Second-order bounds on the C4–O8 spin correlation in the p-benzosemiquinone anion

The p-benzosemiquinone anion, C₆H₄O₂⁻, is the planar ring C(O)–CH–CH–C(O)–CH–CH, numbered 1 to 6 in that order, with O7 on C1 and O8 on C4. The ring atoms lie on a circle in the yz plane, with z pointing from its centre to C1 and numbers increasing from +z towards +y, and outside bonds are radial. Its bonds, and their symmetric copies, are C1–C2 = 1.45, C2–C3 = 1.38, C1–O7 = 1.27 and C–H = 1.09 Å. Ĥ is the Coulomb Hamiltonian of 9 π electrons (48 more are frozen) in 8 orbitals: π₁² π₂² π₃² π₄² π₅¹ of Hartree–Fock (ROHF) in cc-pVDZ, and the 3 virtual π combinations closest to the STO-3G space. Its rounded integrals define a finite-basis problem, not the continuum one. Energies are in Eh, with totals counted from E(ROHF) = −379.275 Eh. The spin-averaged Fock levels are π₁ −0.377 (18% each on C1 and C4), π₂ −0.325 (29% each on O7 and O8), π₃ −0.204 (27% each on O7 and O8), π₄ −0.198, π₅ 0.077 (18% each on O7 and O8), π₆ 0.409, π₇ 0.464 (32% each on C1 and C4) and π₈ 0.633 (19% each on C1 and C4). Percentages are uncertified weights of orbitals on atoms and, below, of vectors in excitations i → a of the ROHF determinant (only the largest are listed).

ψ is the lowest of 602 ²B₂g states (in D₂h), and A is the C4–O8 spin correlation, the scalar product of the π spins on the two atoms, averaged over its D₂h images. Operators are projected on these states. Atomic orbitals are the valence STO-3G functions, projected on the active orbitals and Löwdin-orthogonalized. Enclose ⟨A⟩ in ψ with a width quadratic in the error of the trial states φ: configuration interaction truncated by excitation rank. A sharp floor under the second level may be used. Bounds are rounded outwards. Widths are taken from the printed bounds; other table entries, intermediate steps and diagnostics use unrounded values.

As exceptions, shares of the width and ratios quoted in the text come from the printed numbers. The bound s on the sine of φ's angle to ψ is rounded up.

On the ²B₂g states, verified factorizations give A₋ = −0.75 ≤ A ≤ A₊ = 0.25. The second ²B₂g level (73% π₂ → π₅), rounded down, is β = 0.159. A verified Cholesky factorization of Ĥ − β plus a rank-one term proves that only ψ lies below it (this step needs the whole matrix, and is not timed below). Let E and a be the means in φ, r = (Ĥ − E)φ, σ = ‖r‖ and f = (A − a)φ. By Temple and Eckart, the sine of φ's angle to ψ is at most s = σ/√(σ² + (β − E)²).

For x ⊥ φ, subtracting [Ĥ, |x⟩⟨φ| − |φ⟩⟨x|] from A leaves ⟨A⟩ unchanged since ψ is an eigenstate (the hypervirial theorem). In φ, the mean becomes a′ = a − 2⟨r, x⟩ and the spread ρ = ‖f − Kx‖, where K is Ĥ − E projected off φ. Splitting ψ along and across φ then puts ⟨A⟩ between a′ ∓ 2sρ + s²(A∓ − a′ ∓ 2σ‖x‖), and solving Kx ≈ f removes the term linear in s.

CISDTQ5 has E = −0.0718 and σ = 0.006936, so s = 0.006936/√(0.006936² + 0.2308²) ≈ 0.0301. It has a = −0.210116, ‖f‖ = 0.2373 and ⟨r, f⟩ = 2.58×10⁻⁵. On f, K has mean 0.62390 and root mean square 0.70304, so the best multiple is x = (0.62390/0.70304²) f = 1.26 f, with ρ = 0.2373×√(1 − (0.62390/0.70304)²) ≈ 0.109. With x minimizing ρ among m vectors f, Kf, …:
m | ms | ρ | ‖x‖ | a′ | 2sρ | lower | upper
0 | – | 0.237 | 0 | −0.210116 | 0.0143 | −0.225 | −0.195
1 | 4 | 0.109 | 0.299 | −0.210181 | 0.00657 | −0.218 | −0.203
2 | 10 | 0.0433 | 0.453 | −0.210180 | 0.00260 | −0.2133 | −0.2071
4 | 17 | 0.0124 | 0.500 | −0.210176 | 0.000747 | −0.2115 | −0.2090
8 | 25 | 0.00227 | 0.511 | −0.210182 | 0.000136 | −0.2109 | −0.2096
16 | 35 | 1.74×10⁻⁵ | 0.512 | −0.210181 | 1.04×10⁻⁶ | −0.21068 | −0.20975

At m = 16 the bounds are −0.210181 − 1.04×10⁻⁶ − 0.000902×(0.540 + 0.0071) and −0.210181 + 1.04×10⁻⁶ + 0.000902×(0.460 + 0.0071). The two terms in ρ are then 0.22% of the width, against 95% at m = 0. The last x is 39% π₃ → π₇, 24% π₅ → π₈ and 5.0% π₁ π₂ → π₅ π₇, and its largest contributions to a′ − a are −1.1×10⁻⁵ (π₁² π₂² π₃ π₄ → π₅ π₆ π₇² π₈²), −1.0×10⁻⁵ (π₁ π₂ π₃² π₄² → π₅ π₆² π₇ π₈²) and −9.6×10⁻⁶ (π₁ π₂² π₃ π₄² → π₅ π₆² π₇² π₈).

Diagonalization gives −0.2101817, from which these errors are counted. Each row uses the first m within 15% of its best width (before clipping to A's range), and the last column divides its width by 0.0474, the distance from ROHF's −0.1628 to the uncertified true −0.2102 (A₋ or A₊ marks a bound no better than that):
φ | dimension | σ | s | error of a | of the last a′ | width at m = 0 | m used | lower | upper | relative width
ROHF | 1 | 0.246 | 0.840 | 0.047 | −0.0067 | 1.0 | 2 | A₋ | A₊ | 21
CIS | 9 | 0.227 | 0.802 | 0.058 | −0.0057 | 1.0 | 2 | A₋ | A₊ | 21
CISD | 75 | 0.0782 | 0.327 | 0.0049 | −1.4×10⁻⁵ | 0.42 | 8 | −0.28 | −0.15 | 2.7
CISDT | 251 | 0.0608 | 0.257 | 0.0049 | 9.1×10⁻⁵ | 0.32 | 8 | −0.252 | −0.173 | 1.7
CISDTQ | 469 | 0.0115 | 0.0499 | 0.00013 | −3.7×10⁻⁷ | 0.051 | 16 | −0.2116 | −0.2090 | 0.055
CISDTQ5 | 576 | 0.00694 | 0.0301 | 6.6×10⁻⁵ | 2.4×10⁻⁷ | 0.030 | 16 | −0.21068 | −0.20975 | 0.020
CISDTQ56 | 601 | 9.01×10⁻⁵ | 0.000391 | <10⁻⁸ | <10⁻⁸ | 0.00038 | 16 | −0.2101818 | −0.2101816 | 4.2×10⁻⁶

From CIS to CISDTQ56, s falls 2100-fold, the plain width 2600-fold and the corrected one 5.0×10⁶-fold. The ROHF value, −0.16281576, is first excluded by CISDT, and CISDTQ56 proves that correlation in this space lowers ⟨A⟩ by 0.0473658 to 0.0473661. ⟨A⟩ is negative, as CISD is the first to prove.